Temple–Kato bounds from the top down for a linear rotor in an axial field

(a) A linear rotor has H = L² + V with V = −2 cos²θ + (1/4) cos³θ, in units of its rotational constant. E₀ < E₁ < … are its levels among functions of θ alone. Starting from a crude lower bound on E₂, enclose E₁ and then E₀.
(b) As in (a), with V = −2 cos²θ + (1/2) cos³θ.
(c) As in (a), with V = −2 cos²θ + cos³θ.

Bounds are rounded outwards (lower ones down, upper ones up), and energy variances are rounded up. Gaps and percentages come from the rounded numbers as printed.

(a) Here ∇²ψ = ψ″ + ψ′ cot θ, with weight sin θ. With c = cos θ ∈ [−1, 1], V = c³/4 − 2c².

Without V, level n is n(n + 1). Since
  V + 9/4 = c³/4 − 2c² + 9/4 = (c + 1)[(1 − c)(2 − c/4) + 1/4] ≥ 0
min–max gives E₂ ≥ 6 − 9/4 = 15/4.

Write η for a state's mean energy and σ² for its variance. For χ = c, (H − 1)χ = c⁴/4 − 2c³ + c. Averaging over the normalized measure, ⟨cⁿ⁺²⟩/⟨cⁿ⟩ = (n + 1)/(n + 3) and odd moments vanish, so ⟨c²⟩ = 1/3, ⟨c⁴⟩ = 1/5, ⟨c⁶⟩ = 1/7 and ⟨c⁸⟩ = 1/9. Then
  ‖χ‖² = ⟨c²⟩ = 1/3
  (χ, (H − 1)χ) = ⟨c⁵/4 − 2c⁴ + c²⟩ = −2/5 + 1/3 = −1/15
  ‖(H − 1)χ‖² = ⟨c⁸/16 − c⁷ + 4c⁶ + c⁵/2 − 4c⁴ + c²⟩ = 1/144 + 4/7 − 4/5 + 1/3 = 563/5040
so η₁ = 1 + (−1/15)/(1/3) = 4/5 and σ₁² = (563/5040)/(1/3) − (1/5)² = 2479/8400. As (H − E₁)(H − 15/4) ≥ 0, E₁ ≥ 4/5 − (2479/8400)/(15/4 − 4/5) = 3469/4956 > 0.6999.

Now E₁ ≥ 2/3 serves in Temple's inequality for the lowest level. For ψ = 1 + 2c²/5, (H + 1)ψ = c⁵/10 − 4c⁴/5 + c³/4 + 4c²/5 + 1/5. With ⟨c¹⁰⟩ = 1/11 as well,
  ‖ψ‖² = ⟨4c⁴/25 + 4c²/5 + 1⟩ = 4/125 + 4/15 + 1 = 487/375
  (ψ, (H + 1)ψ) = ⟨c⁷/25 − 8c⁶/25 + c⁵/5 − 12c⁴/25 + c³/4 + 22c²/25 + 1/5⟩ = −8/175 − 12/125 + 22/75 + 1/5 = 923/2625
  ‖(H + 1)ψ‖² = ⟨c¹⁰/100 − 4c⁹/25 + 69c⁸/100 − 6c⁷/25 − 487c⁶/400 + 11c⁵/25 + 8c⁴/25 + c³/10 + 8c²/25 + 1/25⟩ = 1/1100 + 23/300 − 487/2800 + 8/125 + 8/75 + 1/25 = 52813/462000
so η = −1 + (923/2625)/(487/375) = −2486/3409 and σ² = (52813/462000)/(487/375) − (923/3409)² < 0.0148. Thus E₀ ≥ −2486/3409 − 0.0148/(2/3 + 2486/3409) > −0.7399.

Since E₀ ≤ −2486/3409, also (H + 2486/3409)(H − E₁) ≥ 0, and χ gives Kato's E₁ ≤ 4/5 + (2479/8400)/(4/5 + 2486/3409) < 0.9930.

So −0.7399 ≤ E₀ ≤ −0.7292, a gap of 0.71% of the zero-point energy (1.51). Numerically (uncertified) E₀ ≈ −0.73620. On the same scale the lower bound misses it by 0.25%, and the upper by 0.46%. The interval 0.6999 ≤ E₁ ≤ 0.9930, around the numerical 0.77698, is 19% of the numerical spacing.

(b) With c = cos θ ∈ [−1, 1], V = c³/2 − 2c².

Without V, level n is n(n + 1). Since
  V + 5/2 = c³/2 − 2c² + 5/2 = (c + 1)[(1 − c)(2 − c/2) + 1/2] ≥ 0
min–max gives E₂ ≥ 6 − 5/2 = 7/2.

For χ = c, (H − 1)χ = c⁴/2 − 2c³ + c. Averaging over the normalized measure, ⟨cⁿ⁺²⟩/⟨cⁿ⟩ = (n + 1)/(n + 3) and odd moments vanish, so ⟨c²⟩ = 1/3, ⟨c⁴⟩ = 1/5, ⟨c⁶⟩ = 1/7 and ⟨c⁸⟩ = 1/9. Then
  ‖χ‖² = ⟨c²⟩ = 1/3
  (χ, (H − 1)χ) = ⟨c⁵/2 − 2c⁴ + c²⟩ = −2/5 + 1/3 = −1/15
  ‖(H − 1)χ‖² = ⟨c⁸/4 − 2c⁷ + 4c⁶ + c⁵ − 4c⁴ + c²⟩ = 1/36 + 4/7 − 4/5 + 1/3 = 167/1260
so η₁ = 1 + (−1/15)/(1/3) = 4/5 and σ₁² = (167/1260)/(1/3) − (1/5)² = 751/2100. As (H − E₁)(H − 7/2) ≥ 0, E₁ ≥ 4/5 − (751/2100)/(7/2 − 4/5) = 757/1134 > 0.6675.

Now E₁ ≥ 2/3 serves in Temple's inequality for the lowest level. For ψ = 1 − c/5 + 2c²/5, (H + 1)ψ = c⁵/5 − 9c⁴/10 + 9c³/10 + 4c²/5 − 3c/5 + 1/5. With ⟨c¹⁰⟩ = 1/11 as well,
  ‖ψ‖² = ⟨4c⁴/25 − 4c³/25 + 21c²/25 − 2c/5 + 1⟩ = 4/125 + 7/25 + 1 = 164/125
  (ψ, (H + 1)ψ) = ⟨2c⁷/25 − 2c⁶/5 + 37c⁵/50 − 19c⁴/25 + c³/2 + c² − 16c/25 + 1/5⟩ = −2/35 − 19/125 + 1/3 + 1/5 = 851/2625
  ‖(H + 1)ψ‖² = ⟨c¹⁰/25 − 9c⁹/25 + 117c⁸/100 − 13c⁷/10 − 87c⁶/100 + 13c⁵/5 − 4c⁴/5 − 3c³/5 + 17c²/25 − 6c/25 + 1/25⟩ = 1/275 + 13/100 − 87/700 − 4/25 + 17/75 + 1/25 = 134/1155
so η = −1 + (851/2625)/(164/125) = −2593/3444 and σ² = (134/1155)/(164/125) − (851/3444)² < 0.0274. Thus E₀ ≥ −2593/3444 − 0.0274/(2/3 + 2593/3444) > −0.7723.

Since E₀ ≤ −2593/3444, also (H + 2593/3444)(H − E₁) ≥ 0, and χ gives Kato's E₁ ≤ 4/5 + (751/2100)/(4/5 + 2593/3444) = 27551/26741 < 1.0303.

So −0.7723 ≤ E₀ ≤ −0.7529, a gap of 1.1% of the zero-point energy (1.74). Numerically (uncertified) E₀ ≈ −0.75641. On the same scale the lower bound misses it by 0.91%, and the upper by 0.20%. The interval 0.6675 ≤ E₁ ≤ 1.0303, around the numerical 0.78839, is 23% of the numerical spacing.

(c) With c = cos θ ∈ [−1, 1], V = c³ − 2c².

Without V, level n is n(n + 1). Since
  V + 3 = c³ − 2c² + 3 = (c + 1)[(c − 3/2)² + 3/4] ≥ 0
min–max gives E₂ ≥ 6 − 3 = 3.

For χ = 1/3 + c, (H − 1)χ = c⁴ − 5c³/3 − 2c²/3 + c − 1/3. Averaging over the normalized measure, ⟨cⁿ⁺²⟩/⟨cⁿ⟩ = (n + 1)/(n + 3) and odd moments vanish, so ⟨c²⟩ = 1/3, ⟨c⁴⟩ = 1/5, ⟨c⁶⟩ = 1/7 and ⟨c⁸⟩ = 1/9. Then
  ‖χ‖² = ⟨c² + 2c/3 + 1/9⟩ = 1/3 + 1/9 = 4/9
  (χ, (H − 1)χ) = ⟨c⁵ − 4c⁴/3 − 11c³/9 + 7c²/9 − 1/9⟩ = −4/15 + 7/27 − 1/9 = −16/135
  ‖(H − 1)χ‖² = ⟨c⁸ − 10c⁷/3 + 13c⁶/9 + 38c⁵/9 − 32c⁴/9 − 2c³/9 + 13c²/9 − 2c/3 + 1/9⟩ = 1/9 + 13/63 − 32/45 + 13/27 + 1/9 = 188/945
so η₁ = 1 + (−16/135)/(4/9) = 11/15 and σ₁² = (188/945)/(4/9) − (4/15)² = 593/1575. As (H − E₁)(H − 3) ≥ 0, E₁ ≥ 11/15 − (593/1575)/(3 − 11/15) = 135/238 > 0.567.

Now E₁ ≥ 9/16 serves in Temple's inequality for the lowest level. For ψ = 1 − c/2 + c²/2, (H + 1)ψ = c⁵/2 − 3c⁴/2 + 2c³ + 3c²/2 − 3c/2. With ⟨c¹⁰⟩ = 1/11 as well,
  ‖ψ‖² = ⟨c⁴/4 − c³/2 + 5c²/4 − c + 1⟩ = 1/20 + 5/12 + 1 = 22/15
  (ψ, (H + 1)ψ) = ⟨c⁷/4 − c⁶ + 9c⁵/4 − 7c⁴/4 + c³/2 + 9c²/4 − 3c/2⟩ = −1/7 − 7/20 + 3/4 = 9/35
  ‖(H + 1)ψ‖² = ⟨c¹⁰/4 − 3c⁹/2 + 17c⁸/4 − 9c⁷/2 − 2c⁶ + 21c⁵/2 − 15c⁴/4 − 9c³/2 + 9c²/4⟩ = 1/44 + 17/36 − 2/7 − 3/4 + 3/4 = 145/693
so η = −1 + (9/35)/(22/15) = −127/154 and σ² = (145/693)/(22/15) − (27/154)² < 0.112. Thus E₀ ≥ −127/154 − 0.112/(9/16 + 127/154) > −0.906.

Since E₀ ≤ −127/154, also (H + 127/154)(H − E₁) ≥ 0, and χ gives Kato's E₁ ≤ 11/15 + (593/1575)/(11/15 + 127/154) = 3509/3599 < 0.975.

So −0.906 ≤ E₀ ≤ −0.824, a gap of 3.8% of the zero-point energy (2.17). Numerically (uncertified) E₀ ≈ −0.8340. On the same scale the lower bound misses it by 3.3%, and the upper by 0.46%. The interval 0.567 ≤ E₁ ≤ 0.975, around the numerical 0.8309, is 25% of the numerical spacing. Note that η₁ ≈ 0.7333 lies below E₁, so it is no upper bound.